Handy–Bessis bounds for a superconducting island with Josephson energy −6 cos φ − 0.6 cos 3φ − 5 sin 3φ

A superconducting island has H = 4n² + V in units of its charging energy e²/2C, with V = −6 cos φ − 0.6 cos 3φ − 5 sin 3φ. The phase φ has period 2π, and n = −i d/dφ counts Cooper pairs, with no cut-off. V has a local minimum of −10.4 at φ ≈ 0.429; a local minimum of −5.20 at φ ≈ −1.48; a local minimum of −0.0912 at φ ≈ 2.50; a local maximum of 0.0912 at φ ≈ −0.644; a local maximum of 5.20 at φ ≈ 1.67; a local maximum of 10.4 at φ ≈ −2.71. Bound the lowest level, E₀.

Bounds, including derived ones, are rounded outwards (lower ones down, upper ones up). Widths come from the printed numbers.

The lowest state has no node, so cₜ = ∫ψ cos tφ dφ and sₜ = ∫ψ sin tφ dφ are the moments of a positive measure. For a test function h, (H − E)h = R with
  R = −4h″ + (−6 cos φ − 0.6 cos 3φ − 5 sin 3φ − E)h.
At E = E₀, ∫Rψ dφ = 0. Taking h = cos tφ and sin tφ gives
  −0.3cₜ₊₃ − 3cₜ₊₁ + [4t² − E]cₜ − 3cₜ₋₁ − 0.3cₜ₋₃ − 2.5sₜ₊₃ + 2.5sₜ₋₃ = 0
  2.5cₜ₊₃ − 2.5cₜ₋₃ − 0.3sₜ₊₃ − 3sₜ₊₁ + [4t² − E]sₜ − 3sₜ₋₁ − 0.3sₜ₋₃ = 0
With c₀ = 1, in terms of E, c₁, s₁, c₂, s₂ and c₃,
  s₃ = −0.2E − 1.2c₁ − 0.12c₃
  s₄ = (−375 + 500c₁ − 125Ec₁ + 60s₁ − 15Es₁ − 450c₂ − 353s₂)/317
  c₄ = (−45 + 60c₁ − 15Ec₁ − 500s₁ + 125Es₁ + 263c₂ + 300s₂)/317
  s₅ = (45E − 1980c₁ − 1765s₁ + 10000c₂ − 625Ec₂ + 1200s₂ − 75Es₂ − 1848c₃)/1585
  c₅ = (−75E − 187c₁ + 300s₁ + 240c₂ − 15Ec₂ − 2000s₂ + 125Es₂ − 90c₃)/317

Their Toeplitz matrix must be positive. Where that fails, some h has R > 0, which the integral above forbids at E₀. At E = −5,
  h = 610 + 270 cos φ + 100 sin φ + 100 cos 2φ + 30 sin 2φ + cos 3φ + 100 sin 3φ
  h″ = −270 cos φ − 100 sin φ − 400 cos 2φ − 120 sin 2φ − 9 cos 3φ − 900 sin 3φ
  R = 1989.7 − 1635 cos φ + 569 sin φ + 956 cos 2φ − 615 sin 2φ − 625 cos 3φ + 960 sin 3φ + 166 cos 4φ − 1005 sin 4φ + 45 cos 5φ − 259 sin 5φ + 249.7 cos 6φ − 32.5 sin 6φ
R is positive, with minimum 120 at φ ≈ 0.373. As h > 0 too, the local energy E + R/h exceeds E, and E₀ > −5 (Barta).
The table has the best bounds found as more moments are used, each with an exactly checked h. Diagonalization guides the search for E. The interval's width is relative to the first excitation energy, E₁ − E₀ ≈ 5.98.

moments up to | matrix size | E₀ | width | seconds
harmonic 4 | 5 | [−8.7, 2.4] | 1.9 | 0.02
harmonic 6 | 7 | [−4.8, −0.5] | 0.72 | 0.03
harmonic 8 | 9 | [−3.56, −3.04] | 0.087 | 0.04
harmonic 10 | 11 | [−3.319, −3.292] | 0.0045 | 0.06
harmonic 12 | 13 | [−3.3062, −3.3044] | 3.0×10⁻⁴ | 0.09
harmonic 14 | 15 | [−3.305331, −3.305268] | 1.1×10⁻⁵ | 0.1
harmonic 16 | 17 | [−3.3053002, −3.3052988] | 2.3×10⁻⁷ | 0.2

E₀ is concave in the coefficient of cos φ in V, with slope ⟨cos φ⟩. The same method gives E₀ ≥ −3.522171 at −6.3 and E₀ ≥ −3.0909384 at −5.7. The chords to E₀ ≤ −3.3052988 at −6 put ⟨cos φ⟩ in [0.7145, 0.7230], and diagonalization gives 0.7189.

Perturbation theory about the free island multiplies its lowest state by 1 + h₁ + h₂ + …, with
  h₁ = (270 cos φ + 3 cos 3φ + 25 sin 3φ)/180
  h₂ = (81000 cos 2φ + 67500 sin 2φ + 2025 cos 4φ + 16875 sin 4φ − 616 cos 6φ + 150 sin 6φ)/259200
Its energy term vanishes at orders 3 and 5. Its partial sums, of the terms as rounded, compare with the best bounds on E₀ as follows.

order | energy term | sum | (sum − nearer bound)/(E₁ − E₀)
0 and 1 | 0 | 0 | 0.55
2 | −4367/900 ≈ −4.85 | −4.85 | −0.26
4 | ≈ 4.04 | −0.81 | 0.42
6 | ≈ −8.16 | −8.97 | −0.95

Let E* be the lowest level for V = −6 cos φ − 0.6 cos 3φ − 2.5 sin 3φ. With test functions h,
  R = −4h″ + (−6 cos φ − 0.6 cos 3φ − 2.5 sin 3φ − E)h
  −0.3cₜ₊₃ − 3cₜ₊₁ + [4t² − E]cₜ − 3cₜ₋₁ − 0.3cₜ₋₃ − 1.25sₜ₊₃ + 1.25sₜ₋₃ = 0
  1.25cₜ₊₃ − 1.25cₜ₋₃ − 0.3sₜ₊₃ − 3sₜ₊₁ + [4t² − E]sₜ − 3sₜ₋₁ − 0.3sₜ₋₃ = 0
  s₃ = −0.4E − 2.4c₁ − 0.24c₃
  s₄ = (−1500 + 2000c₁ − 500Ec₁ + 480s₁ − 120Es₁ − 1800c₂ − 949s₂)/661
  c₄ = (−360 + 480c₁ − 120Ec₁ − 2000s₁ + 500Es₁ + 229c₂ + 1200s₂)/661
At E = −4,
  h = 350 + 230 cos φ + 60 sin φ + 60 cos 2φ + 20 sin 2φ + cos 3φ + 30 sin 3φ
  h″ = −230 cos φ − 60 sin φ − 240 cos 2φ − 80 sin 2φ − 9 cos 3φ − 270 sin 3φ
  R = 672.2 − 483 cos φ + 351 sin φ + 363 cos 2φ − 139.5 sin 2φ − 350 cos 3φ + 265 sin 3φ + 3 cos 4φ − 395.5 sin 4φ + 7 cos 5φ − 81 sin 5φ + 37.2 cos 6φ − 10.25 sin 6φ
R is positive, with minimum 36 at φ ≈ −1.11. Also h > 0, so E* > −4.
At E = −1.4,
  h = −200 − 300 cos φ + 30 sin φ − 60 cos 2φ − 20 sin 2φ − cos 3φ − 20 sin 3φ
  h″ = 300 cos φ − 30 sin φ + 240 cos 2φ + 80 sin 2φ + 9 cos 3φ + 180 sin 3φ
  R = 645.3 − 197 cos φ + 291 sin φ − 88.5 cos 2φ + 6 sin 2φ + 262.6 cos 3φ − 188 sin 3φ + 130.5 cos 4φ + 426 sin 4φ − 7 cos 5φ + 81 sin 5φ − 24.7 cos 6φ + 7.25 sin 6φ
R is positive, with minimum 23 at φ ≈ 0.975. Here h changes sign at φ ≈ −2.46 and 1.93. Kept only where h < 0, so that hR < 0, the test function is a trial state of energy below E, so E* < −1.4.
Moments up to harmonic 16 put E* in [−2.98359519, −2.98359511], and E* − E₀ in [0.32170361, 0.32170509].